Heisenberg square-lattice fragment of seven spins with a mode that reaches two spins

With Pauli matrices X, Y, Z, and no cut-off on the quanta, whose energy is the unit,
H = h + a†a + gV(a + a†), g = 1,
h = 0.25(Z₁ + Z₂ + Z₃ + Z₄ + Z₅ + Z₆ + Z₇) + X₁X₂ + Y₁Y₂ + Z₁Z₂ + X₁X₄ + Y₁Y₄ + Z₁Z₄ + X₂X₃ + Y₂Y₃ + Z₂Z₃ + X₃X₄ + Y₃Y₄ + Z₃Z₄ + X₃X₅ + Y₃Y₅ + Z₃Z₅ + X₃X₇ + Y₃Y₇ + Z₃Z₇ + X₅X₆ + Y₅Y₆ + Z₅Z₆ + X₆X₇ + Y₆Y₇ + Z₆Z₇,
V = Z₁ + Z₄.
Enclose the lowest energy E.

Bounds are rounded outwards (lower ones down, upper ones up). Gaps come from the printed numbers.

h has the lowest level −13.776. With |A|² = A†A, dropping |a + gV|² leaves h − V² ≥ −14.973, where
V² = 2 + 2Z₁Z₄.
The bound ignores the commutators
C = [h, V] = 2i(X₁Y₂ − Y₁X₂ − X₃Y₄ + Y₃X₄),
D = [V, C] = −4(X₁X₂ + Y₁Y₂ + X₃X₄ + Y₃Y₄),
C†C = 16 − 8(Z₁Z₂ + Z₃Z₄) − 8(X₁Y₂X₃Y₄ − X₁Y₂Y₃X₄ − Y₁X₂X₃Y₄ + Y₁X₂Y₃X₄).

Eigenstates have ⟨[H, Va]⟩ = ⟨(C − V)a − gV²⟩ = 0. Adding cg times this and its adjoint turns the square into |a + g(1 − c)V − gcC|², and leaves h − g²[(1 + c²)V² − c(1 − c)D + c²C†C]. Its lowest level, a lower bound on E for any c, is at least −14.674 at c = 0.03, −14.522 at 0.05, −14.307 at 0.1, −14.342 at 0.15 and −14.673 at 0.2 (near the best of eleven values tried, 60 ms in all). For c = 0.1 the operator is
h − 1.01V² + 0.09D − 0.01C†C = −2.18 + 0.25(Z₁ + Z₂ + Z₃ + Z₄ + Z₅ + Z₆ + Z₇) + 0.64(X₁X₂ + Y₁Y₂ + X₃X₄ + Y₃Y₄) + 1.08(Z₁Z₂ + Z₃Z₄) + X₁X₄ + Y₁Y₄ + X₂X₃ + Y₂Y₃ + Z₂Z₃ + X₃X₅ + Y₃Y₅ + Z₃Z₅ + X₃X₇ + Y₃Y₇ + Z₃Z₇ + X₅X₆ + Y₅Y₆ + Z₅Z₆ + X₆X₇ + Y₆Y₇ + Z₆Z₇ − 1.02Z₁Z₄ + 0.08(X₁Y₂X₃Y₄ − X₁Y₂Y₃X₄ − Y₁X₂X₃Y₄ + Y₁X₂Y₃X₄).

The adiabatic bound works with the coordinate q = (a + a†)/2 instead. The zero-point energy of an oscillator of frequency κ gives a†a ≥ (1 − κ²)q² − (1 − κ)/2, and what is left can be minimized at each q. The lowest level of h + 2qV is concave in q, so it lies above its chords, and its slope is at most 4 in size. At q = −2.4, −2, …, 2.4 it is at least −18.472, −17.066, −15.78, −14.711, −13.956, −13.678, −13.777, −14.009, −14.456, −15.211, −16.28, −17.566, −18.972. With κ = 0.25 the worst piece is −12.004 − 2.6725q + 0.9375q² − 0.375, at q ≈ 1.425, so E ≥ −14.284. A finer and wider grid gives −14.257 at κ = 0.25, and a coherent state at q = 0.4 gives E ≤ −13.848.

Ritz gives −13.912 with 1 quantum, −13.975 with 2, −14.037 with 4 and −14.0677 with 8. From below, E ≥ x if every 128×128 pivot Fₙ = h + n − x − (n + 1)g²VFₙ₊₁⁻¹V is positive, where a completed square shows Fₙ ≥ n/2 for large n. With that and Ritz at 28 quanta, E is in [−14.0690535, −14.0690534] (0.7 s). Relative to the shift from h's level (≈ 0.293) the gaps are 309% (square), 81% (commutator) and 64% (adiabatic).

uncertified means | h | V² | D | C†C
lowest level at c = 0 | −13.07 | 1.90 | 11.35 | 28.20
at c = 0.1 | −13.04 | 1.87 | 10.19 | 29.43
Ritz state, with ⟨a†a⟩ ≈ 0.75 | −12.97 | 1.69 | 9.38 | 31.15

As g varies, with the lower bounds on the left:
g | square | commutator (c) | adiabatic (κ) | E | coherent state
0.25 | −13.821 | −13.791 (0.1) | −13.833 (0.94) | [−13.785, −13.784] | −13.778
0.5 | −13.972 | −13.842 (0.1) | −13.910 (0.85) | [−13.812, −13.811] | −13.786
0.75 | −14.297 | −13.961 (0.1) | −14.021 (0.65) | [−13.872, −13.871] | −13.804
1 | −14.973 | −14.307 (0.1) | −14.257 (0.25) | [−14.070, −14.069] | −13.848
1.5 | −18.512 | −18.074 (0.05) | −18.490 (0.05) | [−18.008, −18.007] | −17.989
2 | −25.061 | −24.857 (0.03) | −25.332 (0) | [−24.836, −24.835] | −24.831